Two qubits with XX coupling, and two modes with anisotropic and quadrature coupling

With Pauli matrices X, Y, Z and untruncated oscillators a and b, in units of a's quantum,
H = Z₁ + Z₂ + X₁X₂ + a†a + 1.5b†b + [(0.6(X₁ − X₂) − 0.3i(Y₁ − Y₂))a† + h.c.] + [0.3i(Y₁ + Y₂)b† + h.c.].
Bound the ground energy E from below, by sums of squares and by constraints on the ground state's moments.

Bounds are rounded outwards (lower ones down, upper ones up). Gaps and percentages come from the printed numbers, unless stated otherwise.

H is real and commutes with Z₁Z₂(−1)^(a†a + b†b) and the relabelling (2 → 1, 1 → 2, a → −a). A Ritz state with up to 12 quanta gives E ≤ −2.8950670, which is S ≈ 0.659 below the uncoupled level at −2.236. Dropping the squares A†A with A = 0.6(X₁ − X₂) − 0.3i(Y₁ − Y₂) + a and 1.5A†A with A = 0.2i(Y₁ + Y₂) + b leaves −1.02 + 0.64(Z₁ + Z₂) + 1.72X₁X₂ + 0.06Y₁Y₂, so E ≥ −3.1162, a gap of 0.34 S.

Any other squares A†A may be dropped too, if what remains acts on the qubits alone. Letting A combine a, a†, b, b† and qubit operators of the same symmetry gives −2.9287, closing 85% of that gap. Further terms in A, the best pair first, with the runners-up in brackets:
Z₁Z₂b and Z₁Z₂b†: −2.9188, 89% closed (in their place, the pair with Y₁Y₂b would reach about −2.9194 and that with Y₁Y₂a −2.9212).
Y₁Y₂a and Y₁Y₂a†: −2.9092, 94% closed (in their place, the pair with Z₁Z₂a would reach about −2.9093 and that with X₁X₂a −2.9124).
(Z₁b − Z₂b) and (Z₁b† − Z₂b†): −2.9062, 95% closed (in their place, the pair with (i(X₁Y₂b − Y₁X₂b)) would reach about −2.9062 and that with X₁X₂a −2.9090).

Pruned and rounded, such a certificate is H = R + Σ Qᵢⱼvᵢ†vⱼ, with Q positive semidefinite and given by its lower triangle:
v = (X₁ − X₂, i(Y₁ − Y₂), i(Y₁Z₂ − Z₁Y₂), a, a†),
Q = [0.362; −0.186, 0.097; 0.009, −0.004, 0.004; 0.59, −0.305, 0.006, 0.987; 0.01, −0.005, 0.006, 0, 0.013].
v = (i(Y₁ + Y₂), X₁Z₂ + Z₁X₂, i(Y₁Z₂ + Z₁Y₂), b, b†, Z₁Z₂b, Z₁Z₂b†),
Q = [0.166; 0.213, 0.282; −0.125, −0.167, 0.106; 0.056, 0, 0.033, 0.743; −0.04, −0.053, 0.033, 0.011, 0.011; 0.094, 0.149, −0.034, −0.011, −0.011, 0.734; −0.041, −0.055, 0.034, 0.011, 0.011, −0.011, 0.012].
Expanding reproduces H's terms with oscillators, for example:
X₁a: 0.59 + 0.01 = 0.6
iY₁a: 0.305 − 0.005 = 0.3
iY₁b: −0.056 − 0.04 − 0.149 − 0.055 = −0.3
a†a: 0.987 + 0.013 = 1
b†b: 0.743 + 0.011 + 0.734 + 0.012 = 1.5
X₁b: −0.034 + 0.034 = 0
iY₁Z₂a: −0.006 + 0.006 = 0
X₁Z₂b: 0.094 − 0.041 − 0.053 = 0
iY₁Z₂b: −0.033 + 0.033 = 0
b²: 0.011 − 0.011 = 0
What remains is R = −2.07 + 0.552(Z₁ + Z₂) + 0.668X₁X₂ − 0.666Y₁Y₂ + 0.866Z₁Z₂, whose lowest eigenvalue gives E ≥ −2.938. This short version closes 81% of the first gap.

Allowing every A that is linear in the oscillators is the same as minimizing ⟨H⟩ over moments of degree 2 with all ⟨A†A⟩ ≥ 0, and gives −2.9017. An eigenstate also has ⟨[H, O]⟩ = 0, which that optimum violates. Of the most violated cases, these four gain most, with shares from unrounded bounds:
[H, X₁Z₂a] = −0.6Z₂ − 0.3(X₁X₂ + Z₁Z₂) + 0.6iX₁Y₂ − 2iY₂a − X₁Z₂a + 2iY₁Z₂a + 0.6(X₁X₂a² − X₁X₂a†a + Z₁Z₂a² − Z₁Z₂a†a + X₁X₂ab − X₁X₂b†a − Z₁Z₂ab + Z₁Z₂b†a) + 1.2i(X₁Y₂a² + X₁Y₂a†a) has the mean 0.064. Imposed alone, it closes 17% of what is left.
[H, X₁a] = −0.6 − 0.3Z₁ + 0.6X₁X₂ − 0.3iX₁Y₂ − X₁a + 2iY₁a + 0.6(Z₁a² − Z₁a†a − Z₁ab + Z₁b†a) has the mean 0.036. Imposed alone, it closes 17% of what is left.
[H, iY₁a] = −0.3 − 0.6Z₁ + 0.6iY₁X₂ + 0.3Y₁Y₂ + 2X₁a − iY₁a − 2Z₁X₂a − 1.2(Z₁a² + Z₁a†a) has the mean −0.064. Imposed alone, it closes 5.3% of what is left.
[H, iY₁Z₂a] = −0.3Z₂ − 0.3iY₁X₂ − 0.6(Y₁Y₂ + Z₁Z₂) + 2X₁Z₂a − iY₁Z₂a + 0.6i(Y₁X₂a² − Y₁X₂a†a + Y₁X₂ab − Y₁X₂b†a) − 1.2(Y₁Y₂a² + Y₁Y₂a†a + Z₁Z₂a² + Z₁Z₂a†a) has the mean −0.036. Imposed alone, it closes under 1% of what is left.
A ground state has ⟨O†[H, O]⟩ ≥ 0 as well, since O cannot lower its energy. The cases that limit the fourth moments are
O = a²: ⟨1.2(X₁a†²a − X₂a†²a) − 0.6i(Y₁a†²a − Y₂a†²a) + 2a†²a²⟩ ≤ 0.
O = ab: ⟨0.3i(Y₁a†b†a + Y₂a†b†a − Y₁a†b†b + Y₂a†b†b) + 0.6(X₁a†b†b − X₂a†b†b) + 2.5a†b†ab⟩ ≤ 0.
O = b²: ⟨0.6i(Y₁b†²b + Y₂b†²b) + 3b†²b²⟩ ≤ 0.

In the table O runs over the products whose commutator fits the degree, and ⟨Oᵢ†[H, Oⱼ]⟩ is a positive matrix.
constraints | moments | lower bound | gap/S | time
degree 2: squares | 38 | −2.9017 | 0.010 | 20 ms
and [H, O] | 38 | −2.8994 | 0.0066 | 20 ms
and O†[H, O] | 38 | −2.8994 | 0.0066 | 30 ms
degree 4: squares alone | 157 | −2.9017 | 0.010 | 70 ms
and O†[H, O] for O = a², ab, b² | 157 | −2.8962 | 0.0017 | 70 ms
and [H, O] | 157 | −2.89580 | 0.0011 | 80 ms
and O†[H, O] | 157 | −2.8950693 | 3.5e-6 | 0.3 s
Squares of degree 4 alone gain nothing, as their quartic terms cannot cancel. The solver's residuals are bounded with the ground state's ‖aᵏψ‖ ≤ 1.8ᵏ and ‖bᵏψ‖ ≤ 0.4ᵏ, which follow from taking those powers for O. Maximizing ⟨H⟩ under the last row's constraints gives E ≤ −2.8871 with no trial state.

With ⟨H⟩ held below the Ritz bound, the sixth row encloses these moments of the equal mixture of ground states:
moment | first row's optimum (uncertified) | proved
⟨Z₁⟩ | −0.474 | [−0.451, −0.445]
⟨X₁X₂⟩ | −0.804 | [−0.815, −0.811]
⟨X₁a⟩ | −0.928 | [−0.939, −0.931]
⟨iY₁a⟩ | 0.074 | [0.030, 0.036]
⟨iY₁b⟩ | 0.063 | [0.059, 0.061]
⟨a²⟩ | 1.159 | [1.138, 1.145]
⟨a†a⟩ | 1.054 | [1.07, 1.09]
⟨b†b⟩ | 0.007 | [0.0066, 0.0074]